Squares of spin sums for a Heisenberg magnet on a square pyramid

Site i has spin sᵢ and spin vector Sᵢ (ħ = 1). Enclose the lowest eigenvalue E₀ of
  (a) H = 2S₁·S₂ + S₁·S₄ + S₁·S₅ + 2S₂·S₃ + 2S₂·S₅ + 2S₃·S₄ + 2S₃·S₅ + S₄·S₅, with all spins 2
  (b) H = 3S₁·S₂ + S₁·S₄ + 3S₁·S₅ + 3S₂·S₃ + 2S₂·S₅ + S₃·S₄ + 3S₃·S₅ + 2S₄·S₅, with all spins 3/2
  (c) H = S₁·S₂ + 2S₁·S₄ + 3S₁·S₅ + 2S₂·S₃ + S₂·S₅ + S₃·S₄ + 3S₃·S₅ + S₄·S₅, with all spins 5/2

Bounds are rounded outwards (lower ones down, upper ones up). Percentages come from the rounded numbers as printed, and those for product states are rounded up.

(a) Each Sᵢ² is a number, so any diagonal may be added to the matrix of couplings. The diagonal (3, 4, 4, 3, 3/2) makes it positive semidefinite:
  2H + 3S₁² + 4S₂² + 4S₃² + 3S₄² + (3/2)S₅² = (S₁ + 2S₂ + S₃ + S₅)² + (1/2)(2S₃ + 2S₄ + S₅)² + (−S₁ + S₃)² + (S₁ + S₄)².
So E₀ ≥ −[3·6 + 4·6 + 4·6 + 3·6 + (3/2)·6]/2 = −93/2 = −46.5. Not every square can vanish:
  (S₁ + 2S₂ + S₃ + S₅)² ≥ 4. With A = S₁ + S₃ + S₅ and B = S₂ it equals 2(A + B)² − A² + 2B², which is least when A + B, A and B have the spins 1, 3 and 2.
  (2S₃ + 2S₄ + S₅)² ≥ 2. With A = S₃ + S₄ and B = S₅ it equals 2(A + B)² + 2A² − B², which is least when the spins are 1, 1 and 2.
  (−S₁ + S₃)² ≥ 4. With A = S₁ and B = S₃ it equals −(A + B)² + 2A² + 2B², which is least when the spins are 4, 2 and 2.
This adds [4 + (1/2)·2 + 4]/2, and E₀ ≥ −42.

For an upper bound, take coherent spins in a plane, with sites 1 to 5 at 0°, 150°, 0°, 150°, 240°. Each bond gives its coupling times sᵢsⱼ times a cosine. Leaving out any zeros, ⟨H⟩ = 8·(−√3/2) + 4·(−√3/2) + 4·(−1/2) + 8·(−√3/2) + 8·(−√3/2) + 8·(−1/2) = −6 − 14√3 ≤ −30.2487. For classical vectors of lengths sᵢ the same identity gives H ≥ −31, so no product state is more than 2.5% deeper.

To do better, take the state with
  S₂ + S₄ (spin 4) and S₁ + S₃ (spin 4) coupled to spin 0, with scalar product −20
  S₅ᶻ = 2
In a group of sites at its largest spin p, Sᵢ acts as sᵢ/p times the group's spin, and an inner bond gives sᵢsⱼ. A bond between separate factors of the state gives ⟨Sᵢᶻ⟩⟨Sⱼᶻ⟩. This gives ⟨H⟩ = 2·(−5) − 5 + 2·(−5) + 2·(−5) = −35.

Hence −42 ≤ E₀ ≤ −35, a gap of 20% of the trial energy's depth below the spectrum's mean (at 0). Numerically (uncertified) E₀ ≈ −39.1083, so the upper bound has 59% of the slack.

(b) The diagonal (6, 4, 6, 2, 4) makes the couplings positive semidefinite:
  2H + 6S₁² + 4S₂² + 6S₃² + 2S₄² + 4S₅² = (1/2)(S₁ + S₃ + 2S₄ + 2S₅)² + 2(S₁ + S₂ + S₃ + S₅)² + (1/2)(S₁ + 2S₂ + S₃)² + 3(S₁ − S₃)².
So E₀ ≥ −[6·(15/4) + 4·(15/4) + 6·(15/4) + 2·(15/4) + 4·(15/4)]/2 = −165/4 = −41.25. Also
  (S₁ + 2S₂ + S₃)² ≥ 3. With A = S₁ + S₃ and B = S₂ it equals 2(A + B)² − A² + 2B², which is least when the spins are 1/2, 2 and 3/2.
  (S₁ − S₃)² ≥ 3. With A = S₁ and B = S₃ it equals −(A + B)² + 2A² + 2B², which is least when the spins are 3, 3/2 and 3/2.
This adds [(1/2)·3 + 3·3]/2, and E₀ ≥ −36.

For an upper bound, take coherent spins in a plane, with sites 1 to 5 at 0°, 180°, 0°, 120°, 210°. Then ⟨H⟩ = (27/4)·(−1) + (9/4)·(−1/2) + (27/4)·(−√3/2) + (27/4)·(−1) + (9/2)·(√3/2) + (9/4)·(−1/2) + (27/4)·(−√3/2) = −63/4 − 9√3/2 ≤ −23.5442. For classical vectors the same identity gives H ≥ −99/4, so no product state is more than 5.2% deeper.

To do better, take the state with
  S₂ + S₅ (spin 3) and S₁ + S₃ (spin 3) coupled to spin 0, with scalar product −12
  S₄ᶻ = 3/2
This gives ⟨H⟩ = 3·(−3) + 3·(−3) + 3·(−3) + 2·(9/4) + 3·(−3) = −63/2 = −31.5.

Hence −36 ≤ E₀ ≤ −31.5, a gap of 14% of the trial energy's depth below the spectrum's mean (at 0). Numerically E₀ ≈ −32.5328, so the lower bound has 77% of the slack.

(c) The diagonal (6, 2, 6, 2, 4) makes the couplings positive semidefinite:
  2H + 6S₁² + 2S₂² + 6S₃² + 2S₄² + 4S₅² = (1/2)(S₁ + 2S₂ + 2S₃ + S₅)² + (1/2)(2S₁ + S₃ + 2S₄ + S₅)² + (3/4)(S₁ + S₃ + 2S₅)² + (11/4)(S₁ − S₃)².
So E₀ ≥ −[6·(35/4) + 2·(35/4) + 6·(35/4) + 2·(35/4) + 4·(35/4)]/2 = −175/2 = −87.5. Also
  (S₁ + S₃ + 2S₅)² ≥ 5. With A = S₁ + S₃ and B = S₅ it equals 2(A + B)² − A² + 2B², which is least when the spins are 3/2, 4 and 5/2.
  (S₁ − S₃)² ≥ 5. With A = S₁ and B = S₃ it equals −(A + B)² + 2A² + 2B², which is least when the spins are 5, 5/2 and 5/2.
This adds [(3/4)·5 + (11/4)·5]/2, and E₀ ≥ −315/4 = −78.75.

For an upper bound, take coherent spins in a plane, with sites 1 to 5 at 0°, 180°, 0°, 180°, 180°. Then ⟨H⟩ = (25/4)·(−1) + (25/2)·(−1) + (75/4)·(−1) + (25/2)·(−1) + 25/4 + (25/4)·(−1) + (75/4)·(−1) + 25/4 = −125/2 = −62.5. For classical vectors the same identity gives H ≥ −125/2, so this is a classical ground state.

To do better, take the state with
  S₂ + S₄ + S₅ (spin 15/2) and S₁ + S₃ (spin 5) coupled to spin 5/2 up, with scalar product −85/2 and ⟨S₁ᶻ⟩ = ⟨S₃ᶻ⟩ = −25/14, ⟨S₂ᶻ⟩ = ⟨S₄ᶻ⟩ = ⟨S₅ᶻ⟩ = 85/42
The moments follow from a rule: if spins p and q are coupled to total spin S with Sᶻ = S, the first has the mean z component [S(S+1) + p(p+1) − q(q+1)]/(2S + 2). This gives ⟨H⟩ = −85/12 + 2·(−85/12) + 3·(−85/12) + 2·(−85/12) + 25/4 − 85/12 + 3·(−85/12) + 25/4 = −145/2 = −72.5.

Hence −78.75 ≤ E₀ ≤ −72.5, a gap of 8.6% of the trial energy's depth below the spectrum's mean (at 0). Numerically E₀ ≈ −73.5764, so the lower bound has 83% of the slack.